A lower bound from an effective Hamiltonian: some out-of-plane π and unpaired electrons of Cr(CN)(CH₂)⁺

Cr(CN)(CH₂)⁺, linear at the metal. It lies in the yz plane. Bond lengths in Å: C2–N 1.17. We keep 4 electrons in 5 atom-centred combinations of ROHF/def2-SVP orbitals of the triplet, and freeze the other 40. They are 1 = px(C2), 2 = px(N), 3 = dx²−y²(Cr), 4 = dyz(Cr), 5 = px(C4).
H = Σ h_pq E_pq + ½ Σ (pq|rs) (E_pq E_rs − δ_qr E_ps), where E_pq = a†_p↑ a_q↑ + a†_p↓ a_q↓. It is defined by these rounded integrals, in millihartree, with h_pq = h_qp and (pq|rs) = (qp|rs) = (rs|pq). Any others are small, and are set to zero.
h11 = −1372, h22 = −1285, h33 = −1994, h44 = −1975, h55 = −1068, h12 = −179, h15 = −8, h25 = −6
(11|11) = 609, (11|22) = 374, (11|33) = 254, (11|44) = 263, (11|55) = 151, (22|22) = 746, (22|33) = 165, (22|44) = 173, (22|55) = 112, (33|33) = 818, (33|44) = 746, (33|55) = 313, (44|44) = 796, (44|55) = 321, (55|55) = 569
(12|12) = 7, (34|34) = 31, (35|35) = 4, (45|45) = 3
(11|12) = −11, (22|12) = −14, (33|12) = −6, (33|15) = −12, (33|25) = 4, (44|12) = −6, (44|15) = −12, (44|25) = 4, (55|12) = −2, (55|15) = −6, (55|25) = −2

The aim is a lower bound on the lowest triplet level of one symmetry from a small matrix. The search is for the few configurations that have to be treated exactly. The exact low levels and their states were computed first, by diagonalization. No proof relies on them, but they were used to pose the problem, and help to choose the symmetry, where to start, which bounds to try or keep and when to stop. A ket such as |uduu0⟩ is the normalized, spin-adapted configuration with those occupations n1, n2, …, where u and d are single electrons that raise and lower the running spin by ½ (Condon–Shortley phases, creators in orbital order). Numbers are shown rounded, so 0.00 need not be exactly zero, and bounds are rounded outwards. Any number whose inputs aren't all shown comes from unrounded values, and a list of the lowest or largest may stop within a tie.

Setting up
Every term of H conserves the parity of n3 and of n4. E₁ ≤ E₂ ≤ … are the levels of H on the 12 triplet configurations of 4 electrons with n3 odd and n4 odd.
Measure energies from ⟨uduu0|H|uduu0⟩ = h11 + h22 + h33 + h44 + (11|22) + (11|33) + (11|44) + (22|33) + (22|44) + (33|44) + (12|12) − (34|34) = −1372 − 1285 − 1994 − 1975 + 374 + 254 + 263 + 165 + 173 + 746 + 7 − 31 = −4675. The mean field of |uduu0⟩, F_pq = h_pq + Σ_r n_r [(pq|rr) − ½(pr|rq)], has F11 = −180, F22 = −203.5, F33 = −435.5, F44 = −410.5, F55 = −174.5, F12 = −203.5 and F15 = −32, with the rest at most 2 in size.
The lowest diagonal energies:
  |uduu0⟩ at 0
  ⟨uudu0|H|uudu0⟩ = −2(12|12) + ⅔(34|34) = −2·7 + ⅔·31 = 6.7
  ⟨uuud0|H|uuud0⟩ = −2(12|12) + (4/3)(34|34) = −2·7 + (4/3)·31 = 27.3
  |0uuud⟩ at 154, |0uduu⟩ at 162.5, |0uudu⟩ at 194

Round 1
Gershgorin's theorem, with positive weights w, comes from a square (w_g c_f ± w_f c_g)² in the amplitudes of each two coupled configurations. Outside a chosen model space, it puts H above the diagonal matrix G_f = H_ff − R_f/w_f, with R_f = Σ |H_fg| w_g over the others outside. If the model space has m configurations, then by min-max level m + 1 is at least the lowest row G_f.
Take |uduu0⟩ as the model space. Equal weights give:
  |uudu0⟩: 6.7 − (29 to |uuud0⟩ + 28 to |0uduu⟩ + 15 to |0uuud⟩ + 8.3 to 4 others) = −74
  |uuud0⟩: 27 − (30 to |0uudu⟩ + 29 to |uudu0⟩ + 10.7 to |0uuud⟩ + 2.6 to 2 others) = −45
  |0uduu⟩: 162.5 − (193 to |u0duu⟩ + 28 to |0uudu⟩ + 28 to |uudu0⟩ + 4.7 to 2 others) = −91
The other eight rows are at least −71. So E₂ ≥ −91. Ten targets for unequal weights were also tried in the fold below, but gain little or nothing.
Let i and j run over a model space, and on the span of the other configurations let H be at least a diagonal matrix with entries b_f > e. Completing the square in their amplitudes folds them into the effective Hamiltonian M_ij = H_ij − Σ_f H_if H_fj/(b_f − e) (Löwdin's partitioning). As H − e has no more negative eigenvalues than M − e, and M falls as e rises, level k is at least the lesser of e and M's k-th eigenvalue.
Fold into |uduu0⟩, with b_f = G_f and e = −303. This e is a round value near the best one, which was found numerically. The largest terms:
  |20uu0⟩: coupling −286; H_ff = 320, b_f − e = 543
  |02uu0⟩: coupling −290; H_ff = 273, b_f − e = 564
  |0uuud⟩: coupling −26; H_ff = 154, b_f − e = 232
  |0uduu⟩: coupling −16; H_ff = 162.5, b_f − e = 212
Then:
  M11 = 0 − 286²/543 − 290²/564 − 26²/232 − … = −303.61
So E₁ ≥ −303.7.
A configuration with the coupling v to M's eigenvector costs the bound v²/(b_f − e), against a second-order estimate of v²/(H_ff − e). Moving it into the model space should save about the difference, but moving in a low configuration may instead raise every b_f.
Candidates:
  |20uu0⟩: H_ff = 320, v = −286, cost 150, estimate 131
  |uuud0⟩: H_ff = 27, v = 0, cost 0, estimate 0
  |uudu0⟩: H_ff = 7, v = 0, cost 0, estimate 0
  |02uu0⟩: H_ff = 273, v = −290, cost 149, estimate 146
  |0uuud⟩: H_ff = 154, v = −26, cost 2.9, estimate 1.5
Moving in each pair, with a new scan of the targets for each, but keeping equal weights where they do nearly as well:
  |20uu0⟩ and |uuud0⟩, with equal weights: E₁ ≥ −287.74
  |20uu0⟩ and |uudu0⟩, with equal weights: E₁ ≥ −287.62
  |20uu0⟩ and |02uu0⟩, with t = 0.2 H_ff − 60: E₁ ≥ −286.38
  |20uu0⟩ and |0uuud⟩, with equal weights: E₁ ≥ −286.91
  |uuud0⟩ and |uudu0⟩, with equal weights: E₁ ≥ −303.09
  |uuud0⟩ and |02uu0⟩, with equal weights: E₁ ≥ −297.48
  |uuud0⟩ and |0uuud⟩, with equal weights: E₁ ≥ −302.09
  |uudu0⟩ and |02uu0⟩, with equal weights: E₁ ≥ −297.38
  |uudu0⟩ and |0uuud⟩, with equal weights: E₁ ≥ −302.02
  |02uu0⟩ and |0uuud⟩, with equal weights: E₁ ≥ −296.84

Round 2
Take |uduu0⟩, |20uu0⟩ and |02uu0⟩ as the model space. To reach a target t, start at w = 1 and keep raising each weight to the first whole number above R_f/(H_ff − t).
Take the target t = 0.2 H_ff − 60. Four rows fall short, the worst needing 80/65 = 1.2 for |uudu0⟩, 223/183 = 1.2 for |0uuud⟩ and 252/190 = 1.3 for |0uduu⟩. The weights settle at 29 for |uudu0⟩ and |0uduu⟩; 21 for |uuud0⟩, |0uudu⟩ and |u0duu⟩; 18 for |0uuud⟩; 15 for |u0udu⟩; 13 for |u0uud⟩; 2 for |00uu2⟩. For example:
  |uudu0⟩: 7 − (28·29 to |0uduu⟩ + 29·21 to |uuud0⟩ + 437 to 5 others)/29 = −57
Fold into |uduu0⟩, |20uu0⟩ and |02uu0⟩, with b_f = 0.2 H_ff − 60 and e = −286.38. The largest terms:
  |u0uud⟩: couplings 1.6, −37, 0; H_ff = 285, b_f − e = 283
  |u0udu⟩: couplings 0.58, −13, 0; H_ff = 325, b_f − e = 291
  |u0duu⟩: couplings 1, −23, 0; H_ff = 293.5, b_f − e = 285
  |0uuud⟩: couplings −26, 0, 2.3; H_ff = 154, b_f − e = 257
  |0uduu⟩: couplings −16, 0, 1.4; H_ff = 162.5, b_f − e = 259
Then:
  M11 = 0 − 26²/257 − 16²/259 − 9.2²/265 − … = −3.98
  M22 = 320 − 36.95²/283 − 22.6²/285 − 13²/291 = 312.80
  M33 = 273 − 2.3²/257 − 1.4²/259 − 0.82²/265 = 272.97
  M13 = −289.91 + 26·2.3/257 + 16·1.4/259 + 9.2·0.82/265 = −289.56
  M12 = −285.67 + 1.6·37/283 + 23/285 + 0.58·13/291 = −285.35
M's lower triangle:
  |uduu0⟩: −3.98
  |20uu0⟩: −285.353, 312.80
  |02uu0⟩: −289.56, 7.00, 272.97
Its eigenvalues are −286.37, 285.49 and 582.67. So E₁ ≥ −286.38.
The eigenvector for E₁ is (0.82, 0.39, 0.42). Candidates:
  |uuud0⟩: H_ff = 27, v = 0, cost 0, estimate 0
  |uudu0⟩: H_ff = 7, v = 0, cost 0, estimate 0
  |u0uud⟩: H_ff = 285, v = −12.9, cost 0.59, estimate 0.29
  |0uuud⟩: H_ff = 154, v = −20.5, cost 1.6, estimate 0.95
  |0uduu⟩: H_ff = 162.5, v = −12.5, cost 0.61, estimate 0.35
Moving in each pair, with a new scan of the targets for each, but keeping equal weights where they do nearly as well:
  |uuud0⟩ and |uudu0⟩, with t = −10: E₁ ≥ −286.09
  |uuud0⟩ and |u0uud⟩, with t = −50: E₁ ≥ −286.30
  |uuud0⟩ and |0uuud⟩, with t = −50: E₁ ≥ −286.23
  |uuud0⟩ and |0uduu⟩, with t = −30: E₁ ≥ −286.20
  |uudu0⟩ and |u0uud⟩, with t = −40: E₁ ≥ −286.21
  |uudu0⟩ and |0uuud⟩, with t = −40: E₁ ≥ −286.18
  |uudu0⟩ and |0uduu⟩, with t = −30: E₁ ≥ −286.20
  |u0uud⟩ and |0uuud⟩, with t = 0.3 H_ff − 80: E₁ ≥ −286.14
  |u0uud⟩ and |0uduu⟩, with equal weights: E₁ ≥ −286.25
  |0uuud⟩ and |0uduu⟩, with equal weights: E₁ ≥ −286.23

Round 3
Take |uduu0⟩, |20uu0⟩, |02uu0⟩, |uuud0⟩ and |uudu0⟩ as the model space.
Take the target t = −10. Three rows fall short, needing 197/164 = 1.2 for |0uuud⟩, 224/172.5 = 1.3 for |0uduu⟩ and 222/204 = 1.1 for |0uudu⟩. The weights settle at 7 for |0uduu⟩; 5 for |u0duu⟩; 4 for |0uuud⟩ and |0uudu⟩; 3 for |u0uud⟩ and |u0udu⟩; 1 elsewhere. For example:
  |0uduu⟩: 162.5 − (193·5 to |u0duu⟩ + 28·4 to |0uudu⟩ + 3.3·4 to |0uuud⟩)/7 = 7
Fold into |uduu0⟩, |20uu0⟩, |02uu0⟩, |uuud0⟩ and |uudu0⟩, with b_f = G_f and e = −286.09. The largest terms:
  |u0uud⟩: couplings 1.6, −37, 0, −0.67, −0.94; H_ff = 285, b_f − e = 293
  |u0udu⟩: couplings 0.58, −13, 0, 1.9, −0.33; H_ff = 325, b_f − e = 301
  |u0duu⟩: couplings 1, −23, 0, 0, 1.7; H_ff = 293.5, b_f − e = 285
  |0uuud⟩: couplings −26, 0, 2.3, −11, −15; H_ff = 154, b_f − e = 289
  |0uudu⟩: couplings −9.2, 0, 0.82, 30, −5.3; H_ff = 194, b_f − e = 286
  |0uduu⟩: couplings −16, 0, 1.4, 0, 28; H_ff = 162.5, b_f − e = 293
Then:
  M11 = 0 − 26²/289 − 16²/293 − 9.2²/286 − … = −3.55
  M22 = 320 − 36.95²/293 − 22.6²/285 − 13.1²/301 = 312.98
  M33 = 273 − 2.3²/289 − 1.4²/293 − 0.82²/286 = 272.97
  M44 = 27.33 − 30²/286 − 11²/289 − 1.9²/301 − … = 23.74
  M13 = −289.91 + 26·2.3/289 + 16·1.4/293 + 9.2·0.82/286 = −289.60
M's lower triangle:
  |uduu0⟩: −3.55
  |20uu0⟩: −285.361, 312.98
  |02uu0⟩: −289.601, 7.00, 272.972
  |uuud0⟩: 0.01, 0.00, 0.00, 23.74
  |uudu0⟩: −0.02, 0.00, 0.00, −29.22, 3.14
Its eigenvalues are −286.08, −17.54, 44.42, 285.58 and 582.91. So E₁ ≥ −286.09.

A trial state for E₁
Let ψ be the normalized lowest state in a trial space of selected configurations, with the mean μ (an upper bound), the residual r = (H − μ)ψ and the variance σ² = |r|². Select |uduu0⟩, |20uu0⟩, |02uu0⟩, |uuud0⟩ and |uudu0⟩. Then μ = −283.06 and σ² = 876. Here ψ = 0.82|uduu0⟩ + 0.42|02uu0⟩ + 0.38|20uu0⟩.
The largest |r| are 20 on |0uuud⟩, 13 on |u0uud⟩ and 13 on |0uduu⟩. Add all above 5, and then any whose new residuals are above it, which takes the trial space from five to 11 configurations. Then μ = −286.0 and σ² = 9.05.

Result
So E₁ lies in [−286.09, −286], a window of 0.09. Diagonalization gives E₁ = −286.0248 and E₂ = −31 (computed).

A second case: 4 electrons in a singlet, with the same Hamiltonian

The aim is a lower bound on the lowest singlet level of one symmetry from a small matrix. The search is for the few configurations that have to be treated exactly. Again the exact levels and states were used to pose the problem, and help to choose the symmetry, where to start, which bounds to try or keep and when to stop.

Setting up
Every term of H conserves the parity of n3 and of n4. E₁ ≤ E₂ ≤ … are the levels of H on the 19 singlet configurations of 4 electrons with n3 even and n4 even.
Measure energies from ⟨ud200|H|ud200⟩ = h11 + h22 + 2h33 + (33|33) + (11|22) + 2(11|33) + 2(22|33) + (12|12) = −1372 − 1285 − 2·1994 + 818 + 374 + 2·254 + 2·165 + 7 = −4608. The mean field of |ud200⟩ has F11 = −189, F22 = −211.5, F33 = −757, F44 = −78, F55 = −183, F12 = −203.5 and F15 = −32, with the rest at most 2 in size.
The lowest diagonal energies:
  |ud200⟩ at 0
  ⟨ud020|H|ud020⟩ = 2F44 − 2F33 + (33|33) + (44|44) − 4(33|44) + 2(34|34) = −2·78 + 2·757 + 818 + 796 − 4·746 + 2·31 = 50 (dx²−y²(Cr)² → dyz(Cr)²)
  ⟨0u20d|H|0u20d⟩ = F55 − F11 + ½(11|11) − (11|55) − 1.5(12|12) = −183 + 189 + ½·609 − 151 − 1.5·7 = 149 (px(C2) → px(C4))
  |0u02d⟩ at 198

Round 1
Take |ud200⟩ as the model space.
Take the target t = −310, the best for the fold below of ten that were tried, each raised by bisection as far as limited weights allow. One row falls short, needing 613/360 = 1.7 for |ud020⟩. The weights settle at 2 for |ud020⟩; 1 elsewhere. For example:
  |ud020⟩: 50 − (290 to |02020⟩ + 285.7 to |20020⟩ + 37 to 3 others)/2 = −256
Fold into |ud200⟩, with b_f = G_f and e = −320. This e is a round value near the best one, which was found numerically. The largest terms:
  |20200⟩: coupling −286; H_ff = 319, b_f − e = 552
  |ud020⟩: coupling 31; H_ff = 50, b_f − e = 64
  |02200⟩: coupling −290; H_ff = 274, b_f − e = 549
  |0u20d⟩: coupling −32; H_ff = 149, b_f − e = 242
Then:
  M11 = 0 − 290²/549 − 286²/552 − 31²/64 − … = −320.301
So E₁ ≥ −320.4.
Candidates:
  |20200⟩: H_ff = 319, v = −286, cost 148, estimate 128
  |ud020⟩: H_ff = 50, v = 31, cost 15, estimate 2.6
  |02020⟩: H_ff = 322, v = 0, cost 0, estimate 0
Moving in each one, with a new scan of the targets for each, but keeping equal weights where they do nearly as well:
  |20200⟩, with t = −310: E₁ ≥ −308.7
  |ud020⟩, with equal weights: E₁ ≥ −317.6
  |02020⟩, with t = −160: E₁ ≥ −330.2

Round 2
Take |ud200⟩ and |20200⟩ as the model space.
Take the target t = −310. One row falls short, needing 613/360 = 1.7 for |ud020⟩. The weights settle at 2 for |ud020⟩; 1 elsewhere. For example:
  |ud020⟩: 50 − (290 to |02020⟩ + 285.7 to |20020⟩ + 37 to 3 others)/2 = −256
Fold into |ud200⟩ and |20200⟩, with b_f = G_f and e = −308.7. The largest terms:
  |20020⟩: couplings 0, 31; H_ff = 371, b_f − e = 53
  |ud020⟩: couplings 31, 0; H_ff = 50, b_f − e = 52
  |u020d⟩: couplings 2, −45; H_ff = 279, b_f − e = 310
  |02200⟩: couplings −290, 7; H_ff = 274, b_f − e = 545
  |0u20d⟩: couplings −32, 0; H_ff = 149, b_f − e = 231
Then:
  M11 = 0 − 290²/545 − 31²/52.4 − 32²/231 − … = −177.1
  M22 = 319 − 31²/53 − 45²/310 − 7²/545 − … = 294.2
  M12 = −285.7 + 290·7/545 + 2·45/310 = −281.7
M's lower triangle:
  |ud200⟩: −177.06
  |20200⟩: −281.65, 294.2
Its eigenvalues are −308.65 and 425.8. So E₁ ≥ −308.7.
The eigenvector for E₁ is (0.91, 0.42). Candidates:
  |20020⟩: H_ff = 371, v = 13, cost 3.2, estimate 0.25
  |ud020⟩: H_ff = 50, v = 28, cost 15, estimate 2.2
  |02200⟩: H_ff = 274, v = −260, cost 124, estimate 116
  |02020⟩: H_ff = 322, v = 0, cost 0, estimate 0
Moving in each pair, with a new scan of the targets for each, but keeping equal weights where they do nearly as well:
  |20020⟩ and |ud020⟩, with equal weights: E₁ ≥ −304.35
  |20020⟩ and |02200⟩, with t = −150: E₁ ≥ −308.01
  |20020⟩ and |02020⟩, with equal weights: E₁ ≥ −307.82
  |ud020⟩ and |02200⟩, with equal weights: E₁ ≥ −304.02
  |ud020⟩ and |02020⟩, with equal weights: E₁ ≥ −303.87
  |02200⟩ and |02020⟩, with t = −140: E₁ ≥ −311.03

Round 3
Take |ud200⟩, |20200⟩, |ud020⟩ and |02020⟩ as the model space. Equal weights give:
  |0u20d⟩: 149 − (193 to |u020d⟩ + 31 to |0u02d⟩ + 2.8 to |02200⟩) = −78
  |0u02d⟩: 198 − (193 to |u002d⟩ + 31 to |0u20d⟩) = −26
The other 13 rows are at least 1. So E₅ ≥ −78.
Fold into |ud200⟩, |20200⟩, |ud020⟩ and |02020⟩, with b_f = G_f and e = −303.87. The largest terms:
  |20020⟩: couplings 0, 31, −286, 7; H_ff = 371, b_f − e = 627
  |ud002⟩: couplings 4, 0, 3, 0; H_ff = 1291, b_f − e = 1020
  |u020d⟩: couplings 2, −45, 0, 0; H_ff = 279, b_f − e = 305
  |02200⟩: couplings −290, 7, 0, 31; H_ff = 274, b_f − e = 571
  |0u20d⟩: couplings −32, 0, 0, 0; H_ff = 149, b_f − e = 226
  |0u02d⟩: couplings 0, 0, −32, 2.8; H_ff = 198, b_f − e = 278
Then:
  M11 = 0 − 289.9²/571 − 32²/226 − 4²/1020 − … = −151.75
  M22 = 319 − 45²/305 − 31²/627 − 7²/571 − … = 310.66
  M33 = 50 − 285.7²/627 − 32²/278 − 2²/311 − … = −83.94
  M44 = 322 − 31²/571 − 7²/627 − 2.8²/278 − … = 320.20
  M14 = 0 + 290·31/571 = 15.74
M's lower triangle:
  |ud200⟩: −151.75
  |20200⟩: −281.82, 310.66
  |ud020⟩: 30.99, 14.13, −83.94
  |02020⟩: 15.74, −0.73, −286.40, 320.20
Its eigenvalues are −303.87, −213.62, 442.47 and 470.19. So E₁ ≥ −303.87.

A trial state for E₁
Select |ud200⟩, |20200⟩, |ud020⟩ and |02020⟩. Then μ = −179.3 and σ² = 68600. Here ψ = 0.77|ud200⟩ + 0.44|20200⟩ − 0.39|ud020⟩ − 0.23|02020⟩.
The largest |r| are 229 on |02200⟩, 123 on |20020⟩ and 25 on |0u20d⟩. Add all above 100, which takes the trial space from four to six configurations. Then μ = −297.87 and σ² = 882.

Result
So E₁ lies in [−303.87, −297.8], a window of 6.07. Diagonalization gives E₁ = −300.83 and E₂ = −221 (computed).